Charge transfer with three strictly correlated electrons on 10 sites of a square lattice

A finite lattice model has three electrons, at most one per site. The sites are A (0,0), B (0,1), C (4,0), D (5,0), E (4,1), F (5,1), G (6,1), H (4,2), J (5,2), K (6,2):

  A       C D
  B       E F G
          H J K

The gate-screened pair energy 100(1/r − 1/√(r² + 9)) is rounded to w = 68, 41, 22, 18, 11, 5, 5, 4, 3, 3, 2, 2, 2, 2 at squared distances r² = 1, 2, 4, 5, 8, 16, 17, 20, 25, 26, 29, 36, 37, 40. For 0 ≤ x ≤ 0.6 the mean occupations are ρ = A 0.3, B 0.6 − x, C 0.4, D 0.2, E 0.2, F x, G 0.3, H 0.2, J 0.3, K 0.5. A plan is a mixture of configurations (lists of occupied sites) with these means, and V(x) is the least mean repulsion of any plan.

The pair energies are
   B C  D  E  F  G  H  J  K
A 68 5  3  5  3  2  4  2  2
B    5  3  5  3  2  5  3  2
C      68 68 41 18 22 18 11
D         41 68 41 18 22 18
E            68 22 68 41 18
F               68 41 68 41
G                  18 41 68
H                     68 22
J                        68

Lower bounds. For a potential u on the sites, let c be the least of repulsion minus summed u over the 120 configurations. Averaging over a plan gives V(x) ≥ c + Σ u_i ρ_i(x), a line of slope u_F − u_B. Each u below is optimal at the stated x, and a configuration that attains c is in brackets.
1. At x = 0, u = (0, 1, 34, 38, 41, 62, 54, 37, 56, 50) has c = 27 − 94 = −67 (ADJ) and Σuρ = 95.4 + 61x, so V ≥ 28.4 + 61x.
2. At x = 0.6, u = (0, 0, 47, 69, 74, 112, 72, 53, 75, 51) has c = 27 − 144 = −117 (ADJ) and Σuρ = 127.6 + 112x, so V ≥ 10.6 + 112x.
3. Lines 1 and 2 cross at x ≈ 0.35, where u = (0, 0, 47, 51, 70, 91, 54, 52, 71, 50) has c = 27 − 122 = −95 (ADJ) and Σuρ = 115.9 + 91x, so V ≥ 20.9 + 91x.
4. Lines 1 and 3 cross at x = 0.25, where u = (0, 0, 47, 49, 54, 75, 52, 36, 55, 48) has c = 25 − 102 = −77 (ACJ) and Σuρ = 102.7 + 75x, so V ≥ 25.7 + 75x.
5. Lines 2 and 3 cross at x ≈ 0.49, where u = (0, 0, 47, 52, 72, 93, 55, 53, 73, 51) has c = 27 − 125 = −98 (ADJ) and Σuρ = 118.1 + 93x, so V ≥ 20.1 + 93x.
6. Lines 1 and 4 cross at x ≈ 0.19, where u = (0, 0, 34, 37, 41, 62, 53, 37, 56, 50) has c = 18 − 84 = −66 (ACK) and Σuρ = 94.3 + 62x, so V ≥ 28.3 + 62x.

Upper bounds. At both ends, and wherever the highest line changes, a plan attains it:
x = 0: 0.3 BCK + 0.2 ADJ + 0.2 BEK + 0.1 AGH + 0.1 BGH + 0.1 CGJ costs 0.3·18 + 0.2·27 + 0.2·25 + 0.1·24 + 0.1·25 + 0.1·77 = 28.4.
Lines 1 and 6, x = 0.1: 0.2 ADJ + 0.2 BCK + 0.2 BEK + 0.1 AGH + 0.1 BFK + 0.1 CGH + 0.1 CGJ costs 0.2·27 + 0.2·18 + 0.2·25 + 0.1·24 + 0.1·46 + 0.1·58 + 0.1·77 = 34.5.
Lines 6 and 4, x = 2.6/13 = 0.2: 0.2 ADJ + 0.2 BEK + 0.2 CGH + 0.1 AFK + 0.1 BCK + 0.1 BFK + 0.1 CGJ costs 0.2·27 + 0.2·25 + 0.2·58 + 0.1·46 + 0.1·18 + 0.1·46 + 0.1·77 = 40.7.
Lines 4 and 3, x = 4.8/16 = 0.3: 0.2 ADJ + 0.2 BEK + 0.2 CGH + 0.1 AFK + 0.1 BFK + 0.1 CFK + 0.1 CGJ costs 0.2·27 + 0.2·25 + 0.2·58 + 0.1·46 + 0.1·46 + 0.1·93 + 0.1·77 = 48.2.
Lines 3 and 5, x = 0.8/2 = 0.4: 0.2 CFK + 0.2 CGJ + 0.1 ADJ + 0.1 AFH + 0.1 AFK + 0.1 BEG + 0.1 BEK + 0.1 DHK costs 0.2·93 + 0.2·77 + 0.1·27 + 0.1·48 + 0.1·46 + 0.1·29 + 0.1·25 + 0.1·58 = 57.3.
Lines 5 and 2, x = 9.5/19 = 0.5: 0.3 CGJ + 0.2 AFH + 0.2 DEK + 0.1 AFK + 0.1 BFK + 0.1 CFK costs 0.3·77 + 0.2·48 + 0.2·77 + 0.1·46 + 0.1·46 + 0.1·93 = 66.6.
x = 0.6: 0.4 CFK + 0.2 EGJ + 0.1 ADJ + 0.1 AFH + 0.1 AFK + 0.1 DGH costs 0.4·93 + 0.2·104 + 0.1·27 + 0.1·48 + 0.1·46 + 0.1·77 = 77.8.
Mixing neighbouring plans attains it in between, so V is exact throughout. Its greatest sag below its end-to-end chord is 4.9, and relative to that the largest gap was 61% with 2 lines, 16% with 3, 3.7% with 4 and 1.9% with 5.

At a kink two potentials are optimal, so their difference stops a combination of counts n from fluctuating:
x | slope | in every optimal plan
0.1 | 61 → 62 | n(BDG) = 1
0.2 | 62 → 75 | 14n(CEF) + 13n(D) + n(AB) − n(K) = 14, and also n(ABG) = 1
0.3 | 75 → 91 | 8n(ABC) + 7n(DGK) = 15
0.4 | 91 → 93 | n(EFJ) − n(ABC) = 0
0.5 | 93 → 112 | 19n(F) + 17n(DG) + 2n(EJ) = 19, and also n(DFG) = 1
For any bias b between 93 and 112, V(x) − bx is least at x = 0.5.